Ground-state bootstrap of coupled anharmonic modes

On the whole of ℝ², with ħ = 1, H = 0.125p_x² + 0.5p_y² + V and
  V = 0.5x² + 0.1x⁴ + 0.5y⁴ − xy − 0.1y³.
Bound the ground energy E₀ on both sides.

Bounds, including derived ones, are rounded outwards (lower ones down, upper ones up). Widths, growth factors and percentages come from the printed numbers, and keep two significant digits.

The partial derivatives of V are
  V_x = 0.4x³ + x − y
  V_y = 2y³ − 0.3y² − x
Stationarity, ⟨[H, O]⟩ = 0, gives
  O = xp_x: ⟨p_x²⟩ = 1.6⟨x⁴⟩ + 4⟨x²⟩ − 4⟨xy⟩
  O = yp_y: ⟨p_y²⟩ = 2⟨y⁴⟩ − 0.3⟨y³⟩ − ⟨xy⟩
  O = p_x: 0.4⟨x³⟩ + ⟨x⟩ − ⟨y⟩ = 0
  O = p_y: 2⟨y³⟩ − 0.3⟨y²⟩ − ⟨x⟩ = 0
So E₀ = ⟨ε⟩, with ε = 0.3x⁴ + 1.5y⁴ − 0.25y³ + x² − 2xy.

Every state has ⟨O†O⟩ ≥ 0, and the ground state also has ⟨O†[H, O]⟩ ≥ 0, as O cannot lower its energy. For O = ∂_x + W, with a polynomial W, these are ⟨P⟩ ≥ 0 and ⟨N⟩ ≥ 0, where
  P = 4xV_x + W² − W_x, N = ½V_xx − 2WV_x + 0.125W_x² + 0.5W_y², and likewise in the other variables, with their own ⟨p²⟩ from above as the first term of P.

From below:
  O = ∂_x − 0.1 + 1.6x − 0.7y + 0.1x²: P₁ = 1.61x⁴ + 0.32x³ − 0.14x²y + 6.54x² − 6.24xy + 0.49y² − 0.52x + 0.14y − 1.59
  O = ∂_y − 0.1 − 0.7x + y: P₂ = 2y⁴ − 0.3y³ + 0.49x² − 2.4xy + y² + 0.14x − 0.2y − 0.99
  ε − 0.125P₁ − 0.5P₂ = 0.09875x⁴ + 0.5y⁴ − 0.04x³ + 0.0175x²y − 0.1y³ − 0.0625x² − 0.02xy − 0.56125y² − 0.005x + 0.0825y + 0.69375
This equals 0.485 + vᵀGv, where the positive pivots of G's Gaussian elimination show that it is a sum of squares:
  v = (y², x², y, x, 1), G = [0.5, 0, −0.05, 0, −0.29; 0, 0.09875, 0.00875, −0.02, −0.038; −0.05, 0.00875, 0.01875, −0.01, 0.04125; 0, −0.02, −0.01, 0.0135, −0.0025; −0.29, −0.038, 0.04125, −0.0025, 0.20875], pivots ≈ 0.50, 0.099, 0.013, 0.0042, 0.0071
Hence E₀ ≥ 0.485.

From above:
  O = ∂_x + 2.57x − 0.356y: N₃ = −2.056x⁴ + 0.2848x³y − 4.54x² + 5.852xy − 0.712y² + 1.3889805
  O = ∂_y − 0.356x + 2.26y: N₄ = 1.424xy³ − 9.04y⁴ − 0.2136xy² + 1.356y³ − 0.712x² + 4.52xy + 3y² − 0.3y + 2.569642
  −ε − 0.21N₃ − 0.22N₄ − 0.02V_x − 0.04V_y = 0.13176x⁴ − 0.059808x³y − 0.31328xy³ + 0.4888y⁴ − 0.008x³ + 0.046992xy² − 0.12832y³ + 0.11004x² − 0.22332xy − 0.49848y² + 0.02x + 0.086y − 0.857007145
This equals −1.26 + vᵀGv:
  v = (y², xy, x², y, x, 1), G = [0.4888, −0.15664, −0.0804, −0.06416, 0.0076, −0.327; −0.15664, 0.1608, −0.029904, 0.015896, −0.0093, 0.0373; −0.0804, −0.029904, 0.13176, 0.0093, −0.004, −0.0221; −0.06416, 0.015896, 0.0093, 0.15552, −0.14896, 0.043; 0.0076, −0.0093, −0.004, −0.14896, 0.15424, 0.01; −0.327, 0.0373, −0.0221, 0.043, 0.01, 0.402992855], pivots ≈ 0.49, 0.11, 0.091, 0.15, 0.0030, 0.0044
Hence E₀ ≤ 1.26.

Give weight 1 to x and y and weight 2 to each momentum. Both conditions, for all O up to a total weight, and stationarity, for products of two such O, form a semidefinite program in the moments. Its least and greatest ⟨H⟩ bound E₀, and its duals are checked exactly. The width between the bounds is relative to the zero-point energy, E₀ − min V ≈ 0.888.

constraints | free moments | lower | upper | width | seconds
⟨V⟩ with position moments only | 14 | −0.1427 | none | — | 0.01
weight 2, without ⟨O†[H, O]⟩ ≥ 0 | 11 | 0.526 | none | — | 0.02
weight 2 (8 operators) | 17 | 0.526 | 0.996 | 0.53 | 0.03
weight 3 (16 operators) | 35 | 0.7430 | 0.772 | 0.033 | 0.1
weight 4 (30 operators) | 52 | 0.745677 | 0.74599 | 3.5×10⁻⁴ | 0.3
weight 5 (50 operators) | 85 | 0.745692592 | 0.74569305 | 5.2×10⁻⁷ | 2
weight 6 (80 operators) | 115 | 0.745692631 | 0.745692633 | 2.3×10⁻⁹ | 10

Trial states give E₀ ≤ 0.793 (Hartree product) and E₀ ≤ 0.745692632 (44 oscillator states a variable). The bootstrap's upper bound passes the first at weight 3.

With constraints left out at weight 4, each bound's distance from the opposite end of the best interval, [0.745692631, 0.745692632], grows by the factor in brackets:

restriction | lower | upper
no product of two momenta | 0.74556 (×8.5) | 0.74633 (×2.1)
no O above weight 2 mixes variables | 0.74549 (×13) | 0.7485 (×9.4)
⟨O†O⟩ only without momenta | 0.643 (×6600) | 0.7542 (×29)
⟨O†[H, O]⟩ ≥ 0 only to weight 3, stationarity kept | 0.7430 (×170) | 0.772 (×88)
no O of weight 4 acts on x | 0.74558 (×7.2) | 0.7481 (×8.1)

The same constraints bound other means. The further columns are uncertified.

mean of | certified at weight 4 | a loose optimum at weight 2, without ⟨O†[H, O]⟩ ≥ 0 | Hartree product state
x | [0.06197, 0.06271] | 0.041 | 0.069
y | [0.08101, 0.08193] | 0.061 | 0.087
x² | [0.27649, 0.27683] | 0.40 | 0.23
y² | [0.40257, 0.40346] | 0.63 | 0.37
xy | [0.10804, 0.10855] | 0.25 | 0.0060
x⁴ | [0.21723, 0.21771] | 0.16 | 0.15
p_x² | [1.02117, 1.02164] | 0.84 | 1.13

The variance of x is at least 0.272, so the dipole sum rule makes its polarizability at least 16 × 0.272² ≥ 1.183. A Gaussian with variances 0.22 and 0.35, centred at (0.06, 0.08), gives E₀ ≤ 0.8033, above the best upper bound by 6.5% of the zero-point energy. The harmonic approximation min V + ½Σω, with min V ≈ −0.1426 and ω ≈ 0.521, 1.704, gives 0.9699, which is provably too high.